Lower bounds from smaller clusters, for charges (−3, +2, +3, −2) of masses (10, 5, 2, 1) in a plane

Four point charges move in a continuous plane, with H = Σ pᵢ²/2mᵢ + Σᵢ<ⱼ qᵢqⱼ/rᵢⱼ and ħ = 1. Particles 1 to 4 have charges −3, +2, +3, −2 and masses 10, 5, 2, 1. E is the bottom of the spectrum, at zero total momentum. Labels such as 12 name groups of particles. Bound E by splitting H.

Bounds are rounded outwards (lower ones down, upper ones up). Gaps, and percentages of them, come from the printed numbers.

If H is split into pieces, E is at least the sum of their ground energies. An attraction −g/r with kinetic energy νk²/2, where the momentum k is conjugate to the separation, has the ground energy −2g²/ν. An isolated pair has ν = 1/mᵢ + 1/mⱼ:
attracting pairs | g | ν | energy alone
12 | 6 | 0.3 | −240
13 | 9 | 0.6 | −270
24 | 4 | 1.2 | −80/3
34 | 6 | 1.5 | −48

Drop the repulsions (14, 23) and divide each particle's kinetic energy equally among its attractions. Rounded down, the pairs get ν₁₂ = 0.15; ν₁₃ = 0.3; ν₂₄ = 0.6; ν₃₄ = 0.75, so E ≥ −2[36/0.15 + 81/0.3 + 16/0.6 + 36/0.75] ≥ −1169.4. Better, particle 1 gives all to 12; 2 gives all to 12; 3 gives all to 13; 4 gives 0.4 to 24 and 0.6 to 34. Then ν₁₂ = 0.3; ν₁₃ = 0.5; ν₂₄ = 0.4; ν₃₄ = 0.6, and E ≥ −2[36/0.3 + 81/0.5 + 16/0.4 + 36/0.6] = −764.0.

At zero total momentum p₁ can be eliminated, and any combination Σcₙpₙ with cⱼ − cᵢ = 1 (and c₁ = 0) is conjugate to the separation of i and j. A semidefinite program picks
k₁₂ = p₂ + 0.17p₃ + 0.37p₄, ν₁₂ = 0.289
k₁₃ = 0.1p₂ + p₃ + 0.29p₄, ν₁₃ = 0.568
k₂₄ = −0.09p₂ + 0.05p₃ + 0.91p₄, ν₂₄ = 0.521
k₃₄ = 0.03p₂ − 0.16p₃ + 0.84p₄, ν₃₄ = 0.805
To three decimals, Σνk² is 0.3p₂² + 0.598p₃² + 1.087p₄² + 0.199p₂·p₃ + 0.202p₂·p₄ + 0.197p₃·p₄, and twice the kinetic energy is 0.3p₂² + 0.6p₃² + 1.1p₄² + 0.2p₂·p₃ + 0.2p₂·p₄ + 0.2p₃·p₄. Unrounded, the latter minus the former is positive semidefinite. So E ≥ −2[36/0.289 + 81/0.568 + 16/0.521 + 36/0.805] ≥ −685.3.

A triple can also keep part of a repulsion. Each takes a positive part of the kinetic form, which fixes its three ν (rounded here, with their shares of the isolated values; the rest of each is spent in triples that lack that pair). Its energy is at least inf (hφ)/φ for its Hamiltonian h and any φ > 0 (Barta). Here log φ is a polynomial of 255 terms in compactified distances, and Bernstein expansions verify the infimum. With optimized shares:
123: potential −4.8/r₁₂ − 7.11/r₁₃ + 6/r₂₃, with ν₁₂ = 0.2300 (77%), ν₁₃ = 0.4435 (74%), ν₂₃ = 0.4515 (65%). Its pair 13 alone would have −228.0, and the triple is above −238.20.
124: potential −1.2/r₁₂ − 3.96/r₂₄ + 2.58/r₁₄, with ν₁₂ = 0.06930 (23%), ν₂₄ = 0.58952 (49%), ν₁₄ = 0.37059 (34%). Its pair 24 alone would have −53.20, and the triple is above −53.92.
134: potential −1.89/r₁₃ − 6/r₃₄ + 3.42/r₁₄, with ν₁₃ = 0.1551 (26%), ν₃₄ = 1.0302 (69%), ν₁₄ = 0.5444 (49%). Its pair 34 alone would have −69.89, and the triple is above −70.95.
234: potential −0.04/r₂₄, with ν₂₄ = 0.009189 (0.77%), ν₃₄ = 0.007486 (0.50%), ν₂₃ = 0.000087 (0.012%). With one attraction only, the hydrogenic formula in the unrounded ν puts it above −0.349.
So E ≥ −238.20 − 53.92 − 70.95 − 0.349 ≥ −363.5.

From above, 200 correlated Gaussians give E ≤ −344.3, in ball arithmetic. Relative to that energy:
pieces | E ≥ | gap | seconds
pairs, equal shares | −1169.4 | 240% | –
pairs, tuned shares | −764.0 | 122% | –
pairs, mixed momenta | −685.3 | 99% | 0.04
triples | −363.5 | 5.6% | 150
Thus −363.5 ≤ E ≤ −344.3, from the row for triples. Triples close 94% of the gap that pairs leave.

The rest is uncertified. The triples' own trial energies add up to −359.4, so up to about 21% of their gap comes from bounding them, and the rest from the splitting. With the repulsions dropped, the best triples would give about −670. In the Gaussian state the repulsion is 68.4 (14) and 146 (23), or 63% of the pairs' gap of 341.0. Each triple's mean in that state exceeds its bound. The last column is the loss, relative to |E|, of the best splitting without that triple and its copies.
triple | mean | excess, over all copies | loss without it
123 | −232.77 | 5.43 | 49%
124 | −47.62 | 6.30 | 3.9%
134 | −63.71 | 7.24 | 12%
234 | −0.268 | 0.081 | under 0.5%

The relaxations' optimal ⟨1/r⟩, beside the Gaussian state's:
pairs | coupling | pairs' optimum | triples' optimum | Gaussians
12 | −6 | 83.0 | 60 | 63.9
13 | −9 | 63.4 | 43 | 43.6
14 | +6 | dropped | 12 | 11.4
23 | +6 | dropped | 21 | 24.3
24 | −4 | 30.7 | 16 | 12.2
34 | −6 | 29.8 | 16 | 13.1